Casimir bounds for a Heisenberg magnet in a field on a graph of five sites and seven bonds

Site i has spin sᵢ and spin vector Sᵢ (ħ = 1). Enclose the lowest eigenvalue E₀ of
  (a) H = S₁·S₂ + S₁·S₃ + 2S₁·S₄ + S₂·S₃ + 2S₂·S₄ + 2S₃·S₄ + S₄·S₅ − 3Σᵢ Sᵢᶻ, with all spins 1/2
  (b) H = 3S₁·S₂ + 3S₁·S₃ + S₁·S₄ + 3S₂·S₃ + S₂·S₄ + S₃·S₄ + 3S₄·S₅ − 4Σᵢ Sᵢᶻ, with spin 1/2 on sites 1, 2, 3 and 5; 1 on site 4

Bounds are rounded outwards (lower ones down, upper ones up). Percentages come from the rounded numbers as printed.

(a) Giving each term its own lowest eigenvalue, E₀ ≥ −15. Larger blocks can do better, and the addition of angular momenta solves some of them.

If the spins of two groups of sites add up to p ≥ q, the scalar product of their spin vectors is at least −q(p + 1). Two groups of sites whose spins add up to p and q have, at total spin S, a scalar product of at least [S(S+1) − p(p+1) − q(q+1)]/2. When a block's field μ equals one of its allowed values of S, S(S+1)/2 − μS is least there. Allowing single bonds to take shares of the field, write H as the sum of the left sides in
  −S₁ᶻ ≥ −1/2
  2(−S₅ᶻ) ≥ −1
  S₁·S₂ − (S₁ + S₂)ᶻ ≥ (2 − 2·(3/4))/2 − 1 = −3/4
  S₁·S₃ − (S₁ + S₃)ᶻ ≥ −3/4
  2S₁·S₄ ≥ −2·(1/2)·(3/2) = −3/2
  S₂·S₃ − (S₂ + S₃)ᶻ ≥ −3/4
  S₂·S₄ ≥ −(1/2)·(3/2) = −3/4
  S₂·S₄ − (S₂ + S₄)ᶻ ≥ −3/4
  S₃·S₄ ≥ −3/4
  S₃·S₄ − (S₃ + S₄)ᶻ ≥ −3/4
  S₄·S₅ − (S₄ + S₅)ᶻ ≥ −3/4
The shared terms add up: −1 − 1 − 1 = −3 for S₁ᶻ, S₂ᶻ, S₃ᶻ, S₄ᶻ; −2 − 1 = −3 for S₅ᶻ; 1 + 1 = 2 for S₂·S₄, S₃·S₄. So E₀ ≥ −9.

Allowing stars (a site with some of its neighbours), write H as the sum of the left sides in
  (3/2)(−S₅ᶻ) ≥ −3/4
  S₁·S₂ − (S₁ + S₂)ᶻ ≥ −3/4
  S₁·S₃ − (S₁ + S₃)ᶻ ≥ −3/4
  (1/2)[S₁·S₄ − (S₁ + S₄)ᶻ] ≥ (1/2)[(2 − 2·(3/4))/2 − 1] = −3/8
  S₂·S₃ − (S₂ + S₃)ᶻ ≥ −3/4
  (1/2)[S₂·S₄ − (S₂ + S₄)ᶻ] ≥ −3/8
  (1/2)[S₃·S₄ − (S₃ + S₄)ᶻ] ≥ −3/8
  (1/3)[S₄·(S₁ + S₅) − (3/2)(S₁ + S₄ + S₅)ᶻ] ≥ (1/3)[(15/4 − 3/4 − 2)/2 − 9/4] = −7/12
  (1/3)[S₄·(S₂ + S₅) − (3/2)(S₂ + S₄ + S₅)ᶻ] ≥ −7/12
  (1/3)[S₄·(S₃ + S₅) − (3/2)(S₃ + S₄ + S₅)ᶻ] ≥ −7/12
  (7/6)S₄·(S₁ + S₂ + S₃) ≥ −(7/6)·(1/2)·(5/2) = −35/24
Here −3/2 − (1/3)·(3/2) − (1/3)·(3/2) − (1/3)·(3/2) = −3 for S₅ᶻ; −1 − 1 − 1/2 − (1/3)·(3/2) = −3 for S₁ᶻ, S₂ᶻ, S₃ᶻ; 1/2 + 1/3 + 7/6 = 2 for S₁·S₄, S₂·S₄, S₃·S₄; −1/2 − 1/2 − 1/2 − (1/3)·(3/2) − (1/3)·(3/2) − (1/3)·(3/2) = −3 for S₄ᶻ; 1/3 + 1/3 + 1/3 = 1 for S₄·S₅. So E₀ ≥ −22/3 ≥ −7.3334.

Over all pairs of a group with total spin S, Σ Sᵢ·Sⱼ = [S(S+1) − Σ sᵢ(sᵢ+1)]/2. Allowing fully connected groups, write H as the sum of the left sides in
  −S₅ᶻ ≥ −1/2
  (1/5)S₄·(S₁ + S₂ + S₃ + S₅) ≥ −(1/5)·(1/2)·3 = −3/10
  (4/5)[S₄·(S₁ + S₂ + S₃ + S₅) − (5/2)(S₁ + S₂ + S₃ + S₄ + S₅)ᶻ] ≥ (4/5)[(35/4 − 3/4 − 6)/2 − 25/4] = −21/5
  S₁·S₂ + S₁·S₃ + S₁·S₄ + S₂·S₃ + S₂·S₄ + S₃·S₄ − (S₁ + S₂ + S₃ + S₄)ᶻ ≥ (2 − 4·(3/4))/2 − 1 = −3/2
Here −1 − (4/5)·(5/2) = −3 for S₅ᶻ; 1/5 + 4/5 + 1 = 2 for S₁·S₄, S₂·S₄, S₃·S₄; 1/5 + 4/5 = 1 for S₄·S₅; −(4/5)·(5/2) − 1 = −3 for S₄ᶻ, S₁ᶻ, S₂ᶻ, S₃ᶻ. So E₀ ≥ −13/2 = −6.5. Allowing bipartite blocks (two groups with every bond between them) gains nothing.

For an upper bound, take the state with
  S₁ + S₂ + S₃ (spin 3/2) and S₄ coupled to spin 1 up, with scalar product −5/4 and ⟨S₁ᶻ⟩ = ⟨S₂ᶻ⟩ = ⟨S₃ᶻ⟩ = 5/12, ⟨S₄ᶻ⟩ = −1/4
  S₅ᶻ = 1/2
In a group of sites at its largest spin p, Sᵢ acts as sᵢ/p times the group's spin, and an inner bond gives sᵢsⱼ. The moments follow from a rule: if spins p and q are coupled to total spin S with Sᶻ = S, the first has the mean z component [S(S+1) + p(p+1) − q(q+1)]/(2S + 2). A bond between separate factors of the state gives ⟨Sᵢᶻ⟩⟨Sⱼᶻ⟩. This gives ⟨H⟩ = 1/4 + 1/4 + 2·(−5/12) + 1/4 + 2·(−5/12) + 2·(−5/12) + (−1/4)·(1/2) − 3·(3/2) = −51/8 = −6.375.

Hence −6.5 ≤ E₀ ≤ −6.375, a gap of 2.0% of the trial energy's depth below the spectrum's mean (at 0). Numerically (uncertified) E₀ ≈ −6.4365, so the lower bound has 51% of the slack.

(b) Term by term, E₀ ≥ −99/4.

Allowing single bonds to take shares of the field, write H as the sum of the left sides in
  S₁·S₂ ≥ −3/4
  2[S₁·S₂ − (S₁ + S₂)ᶻ] ≥ 2[(2 − 2·(3/4))/2 − 1] = −3/2
  S₁·S₃ ≥ −3/4
  2[S₁·S₃ − (S₁ + S₃)ᶻ] ≥ −3/2
  S₁·S₄ ≥ −(1/2)·2 = −1
  S₂·S₃ ≥ −3/4
  2[S₂·S₃ − (S₂ + S₃)ᶻ] ≥ −3/2
  S₂·S₄ ≥ −1
  S₃·S₄ ≥ −1
  (1/3)S₄·S₅ ≥ −(1/3)·(1/2)·2 = −1/3
  (8/3)[S₄·S₅ − (3/2)(S₄ + S₅)ᶻ] ≥ (8/3)[(15/4 − 2 − 3/4)/2 − 9/4] = −14/3
Here 1 + 2 = 3 for S₁·S₂, S₁·S₃, S₂·S₃; −2 − 2 = −4 for S₁ᶻ, S₂ᶻ, S₃ᶻ; 1/3 + 8/3 = 3 for S₄·S₅; −(8/3)·(3/2) = −4 for S₄ᶻ, S₅ᶻ. So E₀ ≥ −59/4 = −14.75.

Allowing stars, write H as the sum of the left sides in
  (39/22)[S₁·S₂ − (S₁ + S₂)ᶻ] ≥ (39/22)[(2 − 2·(3/4))/2 − 1] = −117/88
  (79/44)[S₁·S₃ − (S₁ + S₃)ᶻ] ≥ (79/44)[(2 − 2·(3/4))/2 − 1] = −237/176
  (79/44)[S₂·S₃ − (S₂ + S₃)ᶻ] ≥ −237/176
  (21/11)[S₄·S₅ − (3/2)(S₄ + S₅)ᶻ] ≥ (21/11)[(15/4 − 2 − 3/4)/2 − 9/4] = −147/44
  (27/44)S₁·(S₂ + S₃ + S₄) ≥ −(27/44)·(1/2)·3 = −81/88
  (27/44)S₂·(S₁ + S₃ + S₄) ≥ −81/88
  (13/22)S₃·(S₁ + S₂ + S₄) ≥ −(13/22)·(1/2)·3 = −39/44
  (13/44)[S₄·(S₁ + S₅) − (S₁ + S₄ + S₅)ᶻ] ≥ (13/44)[(2 − 2·2)/2 − 1] = −13/22
  (13/44)[S₄·(S₂ + S₅) − (S₂ + S₄ + S₅)ᶻ] ≥ −13/22
  (9/22)[S₄·(S₃ + S₅) − (S₃ + S₄ + S₅)ᶻ] ≥ (9/22)[(2 − 2·2)/2 − 1] = −9/11
  (1/11)[S₄·(S₁ + S₂ + S₅) − (3/2)(S₁ + S₂ + S₄ + S₅)ᶻ] ≥ (1/11)[(15/4 − 2 − 15/4)/2 − 9/4] = −13/44
Here 39/22 + 27/44 + 27/44 = 3 for S₁·S₂; −39/22 − 79/44 − 13/44 − (1/11)·(3/2) = −4 for S₁ᶻ, S₂ᶻ; 79/44 + 27/44 + 13/22 = 3 for S₁·S₃, S₂·S₃; −79/44 − 79/44 − 9/22 = −4 for S₃ᶻ; 21/11 + 13/44 + 13/44 + 9/22 + 1/11 = 3 for S₄·S₅; −(21/11)·(3/2) − 13/44 − 13/44 − 9/22 − (1/11)·(3/2) = −4 for S₄ᶻ, S₅ᶻ; 27/44 + 13/44 + 1/11 = 1 for S₁·S₄, S₂·S₄; 13/22 + 9/22 = 1 for S₃·S₄. So E₀ ≥ −545/44 ≥ −12.3864.

Allowing fully connected groups, write H as the sum of the left sides in
  (1/16)(−S₅ᶻ) ≥ −1/32
  (15/8)[S₄·S₅ − (3/2)(S₄ + S₅)ᶻ] ≥ (15/8)[(15/4 − 2 − 3/4)/2 − 9/4] = −105/32
  (3/8)[S₄·(S₁ + S₅) − (S₁ + S₄ + S₅)ᶻ] ≥ (3/8)[(2 − 2·2)/2 − 1] = −3/4
  (3/8)[S₄·(S₂ + S₅) − (S₂ + S₄ + S₅)ᶻ] ≥ −3/4
  (3/8)[S₄·(S₃ + S₅) − (S₃ + S₄ + S₅)ᶻ] ≥ −3/4
  (19/8)[S₁·S₂ + S₁·S₃ + S₂·S₃ − (3/2)(S₁ + S₂ + S₃)ᶻ] ≥ (19/8)[(15/4 − 3·(3/4))/2 − 9/4] = −57/16
  (7/12)[S₁·S₂ + S₁·S₃ + S₁·S₄ + S₂·S₃ + S₂·S₄ + S₃·S₄] ≥ (7/12)(3/4 − 3·(3/4) − 2)/2 = −49/48
  (1/24)[S₁·S₂ + S₁·S₃ + S₁·S₄ + S₂·S₃ + S₂·S₄ + S₃·S₄ − (3/2)(S₁ + S₂ + S₃ + S₄)ᶻ] ≥ (1/24)[(15/4 − 3·(3/4) − 2)/2 − 9/4] = −5/48
Here −1/16 − (15/8)·(3/2) − 3/8 − 3/8 − 3/8 = −4 for S₅ᶻ; 15/8 + 3/8 + 3/8 + 3/8 = 3 for S₄·S₅; −(15/8)·(3/2) − 3/8 − 3/8 − 3/8 − (1/24)·(3/2) = −4 for S₄ᶻ; 3/8 + 7/12 + 1/24 = 1 for S₁·S₄, S₂·S₄, S₃·S₄; −3/8 − (19/8)·(3/2) − (1/24)·(3/2) = −4 for S₁ᶻ, S₂ᶻ, S₃ᶻ; 19/8 + 7/12 + 1/24 = 3 for S₁·S₂, S₁·S₃, S₂·S₃. So E₀ ≥ −41/4 = −10.25. Allowing bipartite blocks gains nothing.

For an upper bound, take the state with
  S₅ and S₄ coupled to spin 1/2 up, with scalar product −1 and ⟨S₄ᶻ⟩ = 2/3, ⟨S₅ᶻ⟩ = −1/6
  the singlet S₂·S₃ = −3/4
  S₁ᶻ = 1/2
This gives ⟨H⟩ = (1/2)·(2/3) + 3·(−3/4) + 3·(−1) − 4 = −107/12 ≤ −8.9166.

Hence −10.25 ≤ E₀ ≤ −8.9166, a gap of 15% of the trial energy's depth below the spectrum's mean (at 0). Numerically E₀ ≈ −8.9821, so the lower bound has 95% of the slack.